He⁺ in a tube of radius 1, m = 1: a lower bound from the local energy, built term by term

An electron moves at distance r from a charge 2 fixed at the origin, and at distance ρ from the z axis. A hard wall confines it to ρ ≤ 1. E is the lowest level with angular momentum 1 about the z axis. In atomic units
  H = −∇²/2 + V, with V = −2/r.
A large variational calculation gives E ≈ 4.65501 (computed). The task is to prove a lower bound without a basis set.

The configurations are 0 ≤ ρ ≤ r with ρ ≤ 1. The lowest state is unique and has no nodes beyond those that its symmetry forces, so it is χ times a function of r and ρ, where χ = x + iy. As ∇²χ = 0, ∇²(χf) = χΔf, where Δf = ∇²f + 2∇χ·∇f/χ. Then
  |∇r|² = 1, |∇ρ|² = 1, ∇r·∇ρ = ρ/r, Δr = 4/r, Δρ = 3/ρ.

The local energy of φ = χ exp(−S) is
  W = Hφ/φ = V + ΔS/2 − |∇S|²/2.
For any state ψ of this form, integration by parts gives ⟨ψ|H − W|ψ⟩ = ∫|∇ψ − ψ∇φ/φ|²/2 ≥ 0, so E ≥ inf W (Barta's inequality). Here S must be finite inside the region. It may have cusps, but no kink across a surface, which would add a delta function to W. W is concave in the coefficients of S, so optimizing them is a convex problem with one constraint for each configuration, and only a few constraints are active. Adding a multiple of f to S changes W at the rate Δf/2 − ∇S·∇f. It can raise the best bound by at most its coefficient times the sum of these rates, weighted by the active constraints' Lagrange multipliers. Limits are for ε → 0⁺. Where W diverges, the constraint is that its leading coefficient is not negative, and the rates are those of that coefficient. The rates use the printed coefficients. Multipliers and optimized values are only computed. The multipliers add up to 1, apart from those where W diverges, and negligible ones are left out. “Proved” means that W ≥ the bound, with its denominators cleared, was verified rigorously for all configurations by Bernstein subdivision. Proved bounds are rounded down, and the gaps and their percentages come from the bounds and E as printed.

Start with S = αr + β ln(1 − ρ²), for which
  W = 2(α − 1)/r − α²/2 − 4β/(1 − ρ²) + 2αβρ²/(r(1 − ρ²)) − 2(β² + β)ρ²/(1 − ρ²)².
With β = −1 and α = 1.1, E ≥ 3.39 is proved, which leaves a gap of 1.3 to the computed E.
At the optimum, the active constraints are:
  (1) r = 1/ε, ρ = 0 (far away, along the axis): W → −α²/2 − 4β, multiplier 0.77
  (2) r = 0.37, ρ = 0.37 (perpendicular to the axis): multiplier 0.23
  (3) r = 1, ρ = 1 − ε (at the wall, perpendicular to the axis): ε²W → −β²/2 − β/2, multiplier 7.7
Constraint (2) lies on r = ρ, where
  W = 2(α − 1)/ρ − 4β/(1 − ρ²) − 2βρ²/(1 − ρ²)² − (α − 2βρ/(1 − ρ²))²/2.

Each new term comes from a scan of simple ones, with constants sized from the variational wave function. Every candidate in turn is added, with all the coefficients roughly optimized, and one is picked by how much of the gap it closes, with a penalty for a long Δf. The other candidates shown are sampled afterwards, favouring those that gain, but leaving out any that beat it or nearly tie. Pairs of the candidates shown are tried too, though some may be skipped. A pair is kept only if it looks clearly better than those tried that include the term picked and have no tiny coefficient. The search also tries dropping a term that it added earlier, or changing any constant in it. These tries are reported only when they are adopted.

Round 1. About 70 candidates are tried for a term γf, including these:
  f = ln(2 + ρ), Δf = 3/(ρ(2 + ρ)) − 1/(2 + ρ)². It makes εW → 3γ/4 at r = 0.5 + ε, ρ = ε, so γ ≥ 0.
  f = ρ³/(2 + r), Δf = 15ρ/(2 + r) − 10ρ³/(r(2 + r)²) + 2ρ³/(2 + r)³.
  f = ln(1 + ρ²), Δf = 8/(1 + ρ²) − 4ρ²/(1 + ρ²)².
  f = r², Δf = 10. It makes ε²W → −2γ² at r = 1/ε, ρ = 0, so γ = 0.
  f = ρ³/(0.2 + r), Δf = 15ρ/(0.2 + r) − 10ρ³/(r(0.2 + r)²) + 2ρ³/(0.2 + r)³.
  f = ρ², Δf = 8.
With all the coefficients optimized again:
  f | rates at (1), (2), (3) | weighted sum | best γ | bound
  ln(2 + ρ) | +∞, 0.80, 0 | +∞ | 0.22 | 3.89
  ρ³/(2 + r) | 0, 0.73, 0 | 0.17 | 0.86 | 3.50
  ln(1 + ρ²) | 4, 2.0, 0 | 3.5 | 0.17 | 3.91
  ρ³/(0.2 + r) | 0, 1.9, 0 | 0.44 | 0.28 | 3.50
  ρ² | 4, 2.6, 0 | 3.7 | 0.35 | 3.98
Keep ρ², so that S = αr + β ln(1 − ρ²) + γρ².
With γ = 0.2, β = −1 and α = 1.2, E ≥ 3.97 is proved, which leaves a gap of 0.69.
At the optimum, the active constraints are:
  (1) r = 0.603, ρ = 0.603 (perpendicular to the axis): multiplier 1
  (2) r = 1, ρ = 1 − ε (at the wall, perpendicular to the axis): ε²W → −β²/2 − β/2, multiplier 3.6

Round 2. About 70 candidates are tried for a term δf, including these:
  f = ρ⁴/(2 + r)², Δf = 24ρ²/(2 + r)² − 24ρ⁴/(r(2 + r)³) + 6ρ⁴/(2 + r)⁴.
  f = ln(1 + r² − ρ²), Δf = 2/(1 + r² − ρ²) − 4r²/(1 + r² − ρ²)² + 4ρ²/(1 + r² − ρ²)².
  f = ρ²/(1 + ρ²), Δf = 8/(1 + ρ²)³.
  f = ln(0.2 + r²), Δf = 10/(0.2 + r²) − 4r²/(0.2 + r²)².
With all the coefficients optimized again:
  f | rates at (1), (2) | weighted sum | best δ | bound
  ρ⁴/(2 + r)² | 0.12, 0 | 0.12 | 1.5 | 4.17
  ln(1 + r² − ρ²) | 1, 0 | 1 | 0.48 | 4.43
  ρ²/(1 + ρ²) | −0.59, 0 | −0.59 | −0.34 | 4.17
  ln(0.2 + r²) | −0.56, 0 | −0.56 | −0.25 | 4.10
Keep ln(1 + r² − ρ²), so that S = αr + β ln(1 − ρ²) + γρ² + δ ln(1 + r² − ρ²).
With δ = 0.48, γ = 0.39, β = −1 and α = 1, E ≥ 4.43 is proved, which leaves a gap of 0.23.
At the optimum, the active constraints are:
  (1) r = 0.734, ρ = 0.612 (at 56° to the axis): multiplier 1
  (2) r = 1, ρ = 1 − ε (at the wall, perpendicular to the axis): ε²W → −β²/2 − β/2, multiplier 3.8
  (3) r = ε, ρ = 0 (at the origin, along the axis): εW → 2α − 2, multiplier 0.24

Round 3. About 60 candidates are tried for a term ηf, including these:
  f = ρ²/(2 + r)², Δf = 8/(2 + r)² − 16ρ²/(r(2 + r)³) + 6ρ²/(2 + r)⁴.
  f = ρ⁴/r, Δf = 24ρ²/r − 10ρ⁴/r³.
  f = ρ²/(2 + ρ), Δf = 8/(2 + ρ) − 7ρ/(2 + ρ)² + 2ρ²/(2 + ρ)³.
  f = r²/(2 + r²), Δf = 4(10 + r²)/(2 + r²)³.
With all the coefficients optimized again:
  f | rates at (1), (2), (3) | weighted sum | best η | bound
  ρ²/(2 + r)² | −0.062, 0, 0 | −0.062 | −1.6 | 4.524
  ρ⁴/r | 1.1, 0, 0 | 1.1 | 0.0073 | 4.438
  ρ²/(2 + ρ) | −0.11, 0, 0 | −0.11 | −0.041 | 4.436
  r²/(2 + r²) | −0.18, 0, 0 | −0.18 | −0.98 | 4.563
Keep r²/(2 + r²), so that S = αr + β ln(1 − ρ²) + γρ² + δ ln(1 + r² − ρ²) + ηr²/(2 + r²).
With η = −1, δ = 0.8, γ = 0.67, β = −1 and α = 1.065, E ≥ 4.56 is proved, which leaves a gap of 0.095.
At the optimum, the active constraints are:
  (1) r = 0.87, ρ = 0.68 (at 51° to the axis): multiplier 0.63
  (2) r = 0.46, ρ = 0.41 (at 63° to the axis): multiplier 0.23
  (3) r = 0.4, ρ = 0.4 (perpendicular to the axis): multiplier 0.14
  (4) r = 1, ρ = 1 − ε (at the wall, perpendicular to the axis): ε²W → −β²/2 − β/2, multiplier 3.3

Round 4. About 60 candidates are tried for a term ζf, including these:
  f = ρ²/(1 + ρ²).
  f = ρ³/r², Δf = 15ρ/r² − 14ρ³/r⁴.
  f = ρ³/(2 + r)², Δf = 15ρ/(2 + r)² − 20ρ³/(r(2 + r)³) + 6ρ³/(2 + r)⁴.
  f = ρ⁴/r.
  f = ρ²/(2 + r)².
  f = ρ³/(2 + r).
  f = ln(2 + r²), Δf = 10/(2 + r²) − 4r²/(2 + r²)².
With all the coefficients optimized again:
  f | rates at (1), (2), (3), (4) | weighted sum | best ζ | bound
  ρ²/(1 + ρ²) | −1.2, 1.2, 1.2, 0 | −0.31 | −0.079 | 4.583
  ρ³/r² | −0.73, 1.8, −0.96, 0 | −0.18 | no gain (meaning under about 1% of what is left to gain)
  ρ³/(2 + r)² | −0.080, 0.25, 0.25, 0 | 0.042 | 0.27 | 4.574
  ρ⁴/r | 0.14, 1.9, 1.7, 0 | 0.76 | 0.040 | 4.590
  ρ²/(2 + r)² | −0.175, 0.237, 0.222, 0 | −0.025 | −0.89 | 4.576
  ρ³/(2 + r) | −0.18, 0.72, 0.70, 0 | 0.15 | 0.10 | 4.577
  ln(2 + r²) | −0.730, 1.26, 1.43, 0 | 0.030 | 0.85 | 4.586
Keep ρ⁴/r, so that S = αr + β ln(1 − ρ²) + γρ² + δ ln(1 + r² − ρ²) + ηr²/(2 + r²) + ζρ⁴/r.
With ζ = 0.04, η = −0.8, δ = 0.73, γ = 0.586, β = −1 and α = 1.053, E ≥ 4.588 is proved, which leaves a gap of 0.067.

In all, S = 1.053r − ln(1 − ρ²) + 0.586ρ² + 0.73 ln(1 + r² − ρ²) − 0.8r²/(2 + r²) + 0.04ρ⁴/r
gives E ≥ 4.588. The gap is 5.3% of the first one. Optimized, all the terms give 4.590, and leaving out one that was added earlier would give:
  without ρ²: 3.50
  without ln(1 + r² − ρ²): 4.11
  without r²/(2 + r²): 4.44